Bounds on ground-state correlations in the Kondo lattice model on the dimerized chain at n = 1/2

Spin-½ electrons move on an infinite one-dimensional lattice with sites A and B in each cell. Each site i also has a localized spin ½, labelled i′. Each cell's bonds, with the far end's cell offset in brackets, are of two types:
  α (strong): A–B, with t = 1
  β (weak): B–A(1), with t = 0.8
Each site has two bonds.

  H = −Σ_bonds t T_ij + Σ_sites J_K S_i·S_i′,

with T_ij = Σ_σ (c†_iσ c_jσ + h.c.), n_i = n_i↑ + n_i↓ and S_i the spin at i. Here J_K = −2. There are n = 1/2 electrons per site, or 1 per cell, and e is the ground-state energy per site. What can be proved about ⟨S(A0)·S(A0′)⟩ and ⟨d(A0)⟩, with d_i = n_i↑ n_i↓, and about other local means, in any ground state averaged over the translations and point symmetries of H? Sites are named by position, so B1 is site B of cell 1.

Bounds and proved ranges are rounded outwards (lower ends down, upper ends up), and a tiny safety margin can shift even round values. Percentages and ratios come from the printed numbers.

Averaging also over spin rotations changes none of the means bounded here. The state's expectation values (moments) have the given density, and obey four more kinds of constraint. Minimizing and maximizing a mean over all symmetric moments that do so is a semidefinite program, whose dual certifies the range.

Positivity: ⟨O†O⟩ ≥ 0 for every O on one bond, and for all linear combinations of the following. Operators are taken from windows: those of radius 0 to 2, counted in bonds, around the sites B0 A1 hold 2, 4 and 6 sites. The largest supplies c_i; {b_i, S_i′ c_i}. That of radius 1 supplies S_i; {n_i, n_i², S_i S_i′}; c_i c_i; c†_i c_j; c_i c_j; ñ_i c_j; S_i c_j; c†_i c_j c_j; S_i S_j; c†_i c_j c_k. Here a pair i, j is a bond; a triple i, j, k is any three connected sites; ñ_i = n_i − 1; b_iσ = (2n_i,−σ − 1)c_iσ. Adjoints and all spin components are included, and an index may be primed. These involve 574 moments and give e ≥ −0.9743.

Energy: a ground state lies below every trial state. Uncorrelated sites, filled at random so as to minimize just the on-site terms, have energy −0.25. A Fermi sea among frozen local spins (hardly any net spin) gives e ≤ −0.9165. Matrix-product states of bond dimension 16, 40 and 100 give e ≤ −0.9360, −0.9377 and −0.9381. So the moments' energy is held below −0.9381.

Stationarity: ⟨[H, O]⟩ = 0 for every number-conserving O. A search among O of low degree gave 29 independent equations with no new moments, raising the bound to −0.9734.

Stability: the state is a ground state of H − μN for some chemical potential μ, so ⟨O†[H − μN, O]⟩ ≥ 0. This is imposed for linear combinations of one-site operators from the window of radius 1. Since μ is unknown, they have to conserve N. For Hermitian O it is the sum rule ⟨[O, [H, O]]⟩ ≥ 0, and with X_ij = Σ_σ (c†_iσ c_jσ + h.c.) n_i,−σ:
  O = n(A1) gives ⟨T(A1,B1)⟩ + 0.8⟨T(B0,A1)⟩ ≥ 0;
  O = d(A1) gives ⟨X(A1,B1)⟩ + 0.8⟨X(B0,A1)⟩ ≥ 0;
  O = Sᶻ(A1) gives (4/3)⟨S(A1)·S(A1′)⟩ + 0.25⟨T(A1,B1)⟩ + 0.2⟨T(B0,A1)⟩ ≥ 0.

The table has the proved ranges as constraints are added, and then as some are weakened again.
constraints | ⟨S(A0)·S(A0′)⟩ | ⟨d(A0)⟩ | seconds
single bonds and energy | 0.0190 to 0.1251 | 0.000 to 0.144 | 0.2
positivity and energy | 0.0574 to 0.1199 | 0.006 to 0.082 | 2
+ stationarity | 0.0649 to 0.1121 | 0.015 to 0.068 | 2
+ stability | 0.0660 to 0.1121 | 0.015 to 0.068 | 2
all four, with the mean-field ceiling −0.9165 | 0.0594 to 0.1167 | 0.010 to 0.076 | 2
no energy ceiling | −0.0001 to 0.1251 | 0.000 to 0.251 | 2
no energy ceiling and no stability | −0.3606 to 0.1251 | 0.000 to 0.251 | 2
For ⟨S(A0)·S(A0′)⟩, stationarity narrows the range by 24%, and stability then narrows it by 2.3%. With no ceiling it is 2.7 times as wide, and there stability cuts 74% of the range. For ⟨d(A0)⟩, stationarity narrows the range by 30%. With no ceiling it is 4.7 times as wide.

With all constraints, and P_ij = c†_i↑ c†_i↓ c_j↓ c_j↑ + h.c., the proved ranges are these, beside uncertified values.
mean | bonds apart | proved range | best trial state | mean field
⟨d(A0)⟩ | 0 | 0.015 to 0.068 | 0.037 | 0.035
⟨T(B0,A1)⟩ | 1 | 0.657 to 0.929 | 0.743 | 0.692
⟨T(A0,B0)⟩ | 1 | 0.777 to 0.966 | 0.915 | 0.947
⟨T(A0,A1)⟩ | 2 | 0.321 to 0.705 | 0.511 | 0.480
⟨S(A0)·S(A0′)⟩ | 0 | 0.0660 to 0.1121 | 0.0917 | 0.0832
⟨S(A0)·S(B0)⟩ | 1 | −0.114 to −0.009 | −0.049 | −0.041
⟨S(A0′)·S(B0′)⟩ | 1 | −0.698 to 0.250 | 0.227 | 0.250
⟨S(B0)·S(A1)⟩ | 1 | −0.122 to −0.005 | −0.071 | −0.073
⟨S(B0′)·S(A1′)⟩ | 1 | −0.705 to 0.250 | −0.244 | −0.250
⟨S(A0′)·S(A1′)⟩ | 2 | −0.722 to 0.250 | −0.334 | −0.250
⟨S(A0)·S(A1)⟩ | 2 | −0.131 to 0.032 | −0.049 | −0.048
⟨n(B0) n(A1)⟩ | 1 | 0.076 to 0.244 | 0.178 | 0.190
⟨n(A0) n(B0)⟩ | 1 | 0.046 to 0.219 | 0.103 | 0.075
⟨n(A0) n(A1)⟩ | 2 | 0.102 to 0.313 | 0.215 | 0.217
⟨P(A0,B0)⟩ | 1 | 0.001 to 0.128 | 0.056 | 0.049
⟨P(B0,A1)⟩ | 1 | 0.000 to 0.125 | 0.061 | 0.060

The sign of the spin correlation is antiferromagnetic for ⟨S(A0)·S(B0)⟩ and ⟨S(B0)·S(A1)⟩, and ferromagnetic for ⟨S(A0)·S(A0′)⟩, and left open for ⟨S(A0′)·S(B0′)⟩, ⟨S(B0′)·S(A1′)⟩, ⟨S(A0′)·S(A1′)⟩ and ⟨S(A0)·S(A1)⟩. The energy itself is known to 5.1% of the 0.6881 gained over the uncorrelated sites: −0.9734 ≤ e ≤ −0.9381.